Relaxation rate of a kinetically constrained three-state chain

In equilibrium the sites of an infinite chain independently hold 0, 1 or 2, with probabilities 1/6, 1/2 and 1/3. Site i is redrawn at rate 1 in the surroundings 0·1, 1·0, 1·1, 1·2, 2·1, 2·2 (the dot is site i), and is frozen otherwise. Bound the generator's gap Δ.

All bounds are rounded outwards (lower ones down, upper ones up). The percentage width comes from the printed bounds.

Minus the generator is H = Σhᵢ, where hᵢ = g(1 − average over site i), and the rate g depends on the context, which is written with a dot for that site. A site with 1 on its right is always mobile, so that string can spread to free any site, and only constants are invariant.

On 2 free sites (in parentheses) between fixed ones, the slowest blocks of H are
0(00,01,02,10,11,12,20,21,22)1 (and 1 more with this spectrum): [[5,−3,−2,0,0,0,0,0,0], [−1,8,−2,0,−3,0,0,−2,0], [−1,−3,4,0,0,0,0,0,0], [0,0,0,5,−3,−2,0,0,0], [0,−1,0,−1,6,−2,0,−2,0], [0,0,0,−1,−3,4,0,0,0], [0,0,0,0,0,0,5,−3,−2], [0,−1,0,0,−3,0,−1,7,−2], [0,0,0,0,0,0,−1,−3,4]]/6, characteristic polynomial x(x − 1)⁴(2x² − 4x + 1)², eigenvalues 0, (2 − √2)/2 (×2), 1 (×4), (2 + √2)/2 (×2)
0(01,10,11,12,21)0: [[5,0,−3,0,−2], [0,5,−3,−2,0], [−1,−1,6,−2,−2], [0,−1,−3,4,0], [−1,0,−3,0,4]]/6, eigenvalues 0, 1/2, 1 (×2), 3/2
0(01,10,11,12,20,21,22)2 (and 1 more with this spectrum): [[5,0,−3,0,0,−2,0], [0,5,−3,−2,0,0,0], [−1,−1,6,−2,0,−2,0], [0,−1,−3,4,0,0,0], [0,0,0,0,5,−3,−2], [−1,0,−3,0,−1,7,−2], [0,0,0,0,−1,−3,4]]/6, characteristic polynomial x(x − 1)²(12x² − 24x + 11)(2x² − 4x + 1), eigenvalues 0, (2 − √2)/2, (6 − √3)/6, 1 (×2), (6 + √3)/6, …

Upper bounds. A test function Σₓe^(ikx)uₓ gives Δ ≤ f/S, its Dirichlet form over its variance, per site. Below, [w] is 1 where the string w occurs and 0 elsewhere. For u = [000] at k = 0, f sums probability × rate × |change|² over one direction of each move that contributes: 00(1→0)1 1/144 × 1/6 × 1; 00(2→0)1 1/216 × 1/6 × 1; 1(1→0)00 1/144 × 1/6 × 1; 1(2→0)00 1/216 × 1/6 × 1. S is the Fourier sum of the covariances at all distances. The best few distinct bounds from each length of string, with k the best multiple of π/2 or π/3 for each u:
u | mean | covariance at distance 0, 1, … | k | S | f | Δ ≤
[0] | 1/6 | 5/36 | 0 | 5/36 | 155/1296 | 31/36
[00] | 1/36 | 35/1296, 5/1296 | 0 | 5/144 | 5/216 | 2/3
[02] | 1/18 | 17/324, −1/324 | π | 19/324 | 37/648 | 37/38
[000] | 1/216 | 215/46656, 35/46656, 5/46656 | 0 | 295/46656 | 5/1296 | 36/59
[002] | 1/108 | 107/11664, −1/11664, −1/11664 | π/2 | 109/11664 | 1/144 | 81/109
Optimizing u on 1, 2, 3, 4, 5 sites (2, 6, 18, 54, 162 parameters, 0.1 s) gives Δ ≤ 31/36, 0.570, 0.334, 0.247, 0.209 at k = 0.

Lower bounds. Let εₘ be the least nonzero level of m consecutive terms with the worst fixed boundary. Terms more than 1 apart commute, so their products are ≥ 0, and ‖h‖ ≤ 1. Squaring the block and adding its translates, as Knabe did, then gives Δ ≥ (mεₘ − 1)/(m − 1), which no length below makes positive. More flexibly, a semidefinite program makes Σᵢⱼhᵢhⱼ/(m − |i − j|) − γΣhᵢ/m + Y⊗1 − 1⊗Y ≥ 0 on the block, where Y acts on the excited states of m − 1 terms, within each class of strings that they connect. Over all translates Y cancels and only distant products are missing, so H² ≥ γH and Δ ≥ γ.
m | largest matrix | εₘ ≥ | that boundary | unknowns in Y | γ | seconds
2 | 9 | 0.2928 | 0…1 | 18 | fails (≈ −0.30) | 0.03
3 | 27 | 0.1522 | 0…1 | 260 | 0.0370 | 0.1
4 | 81 | 0.1200 | 0…1 | 2793 | 0.0663 | 6
5 | 243 | 0.1044 | 0…1 | – | not run | 0.2

What mattered at m = 3. Each version of that inequality is limited by a worst block state (uncertified), whose products at distance 0, 1, … add up to about the best γ, in units of its energy. With Y = 0 it has 23, 54, 23% of its energy on successive terms (averaged over degenerate states), whereas Y forces equal shares.
version | % of its energy in the leading contexts | products by distance | γ
Y = 0 | 0·1: 40.3, 1·0: 40.3, 1·2: 7.3, 2·1: 7.3, the rest: 4.8 | 1.000, −1.293, 0.088 | none
no products beyond distance 1 | 0·1: 37, 1·0: 37, 2·2: 8, 1·1: 7, the rest: 11 | 1.000, −1.198 | none
full | 0·1: 37, 1·0: 37, 1·2: 7, 2·1: 7, the rest: 12 | 1.0000, −1.0196, 0.0566 | 0.0370

So 0.0663 ≤ Δ ≤ 0.209, a width of 68% of the upper bound.